Counting the vibrational levels of ⁷¹Ga⁺–¹²⁹Xe

Let ρ = r/(3.2 Å) > 0 be the scaled separation in ⁷¹Ga⁺–¹²⁹Xe, and u = 1/ρ. Without rotation, in cm⁻¹,

H = −B d²/dρ² + V, B = 0.03598, V = −2810u⁴ + 6820u⁶ − 37490u⁸ + 57090u¹⁰ − 32870u¹² + 6740u¹⁴.

B belongs to the reduced mass 45.75 daltons. V was fitted to counterpoise-corrected CCSD(T) energies in a diffuse triple-zeta basis from 2.6 to 7.8 Å (rms error 0.6% of the depth), so its coefficients are not the true long-range constants. The rounded numbers define H, whose continuum starts at 0.

Bound the number N of negative eigenvalues, and the scattering length of this model. All claims are about this model, not about experiment.

Bounds on the scattering length, and figures marked "at least" or "at most", are rounded outwards (lower ones down, upper ones up).

The substitution ψ(ρ) = ρφ(u) turns ⟨H⟩/B into ∫(φ′² + qφ²)du, where bound states have φ(0) = 0, and

q = V/(Bu⁴) ≈ −78100 + 189500u² − 1042000u⁴ + 1587000u⁶ − 913600u⁸ + 187300u¹⁰.

The long tail is now a finite well, since q ≥ 0 beyond u ≈ 1.19075. Bargmann's bound is the integral of u|q| over that well, about 55367.89 − 95268.39 + 495029.88 − 801641.27 + 523543.18 − 126845.26 = 50186.03, so N ≤ 50186.

The curve Au⁶ − Cu⁴ is solvable at zero energy, by u·exp(−√(A/B)u²/2) times Laguerre polynomials, and gains a level each time C/√(AB) passes 3, 7, 11, …. It lies under V for A = 3700 and C = 6352, as 3542 + 3120u² − 37490u⁴ + 57090u⁶ − 32870u⁸ + 6740u¹⁰ ≥ 0. Then C/√(AB) = 550.53, so N ≤ 137.

By Sturm's oscillation theorem, N is the number of nodes of the solution of φ″ = qφ that decays into the repulsive wall; it need not vanish at u = 0. Enclose q between staircases and integrate from a point beyond which q ≥ 0. The higher staircase, started with φ = 0, raises H and can only lose nodes. The lower one, started with φ′ = 0, can only gain them. On 6 steps of 0.2, with the phase 0.2√(−q) of each step in units of π:

u | q at most | phase | nodes so far | q at least | phase | nodes so far
1.2 to 1 | 4000 | – | 0 | −71000 | 16.96 | 17
1 to 0.8 | −70000 | 16.84 | 17 | −101000 | 20.23 | 37
0.8 to 0.6 | −85000 | 18.56 | 35 | −101000 | 20.23 | 57
0.6 to 0.4 | −68000 | 16.60 | 52 | −86000 | 18.67 | 76
0.4 to 0.2 | −67000 | 16.48 | 68 | −73000 | 17.20 | 93
0.2 to 0 | −72000 | 17.08 | 86 | −79000 | 17.89 | 111

These staircases give 86 ≤ N ≤ 111. Once the two counts agree, no level crosses zero between the staircases, and the scattering length −3.2φ′(0)/φ(0) Å lies between theirs. Starting from u = 1.3:

steps | N | scattering length (Å) | time
16 | 96 to 106 | no bound | 70 ms
64 | 100 to 102 | no bound | 200 ms
256 | 101 to 102 | no bound | 20 ms
1024 | 101 | [−1206, −323] | 100 ms
4096 | 101 | [−761, −579] | 400 ms
16384 | 101 | [−688, −643] | 1.5 s
65536 | 101 | [−672, −660] | 5.8 s

So ⁷¹Ga⁺–¹²⁹Xe has exactly 101 vibrational levels in this model. Bargmann's integral is 497 times that, and the solvable curve has 36 too many. The semiclassical count, the integer part of ∫√(−q)du/π + 1/4 = 101.704, is right. Gribakin and Flambaum's estimate of the length is −894.278 tan 101.2038077π = −666.2 Å, which is not excluded. Some other isotopes, with 65536 steps:

pair | B | semiclassical | N | scattering length (Å)
⁶⁹Ga⁺–¹²⁹Xe | 0.03666 | 100.76 | 100 | [−941, −926]
⁶⁹Ga⁺–¹³¹Xe | 0.03646 | 101.03 | 101 | [8080, 8704]
⁶⁹Ga⁺–¹³²Xe | 0.03637 | 101.16 | 101 | [1624, 1655]
⁷¹Ga⁺–¹³¹Xe | 0.03579 | 101.97 | 101 | [−10889, −9933]

Gaps and ratios use the printed bounds unless stated. Intermediate decimals and uncertified values are each rounded from full precision.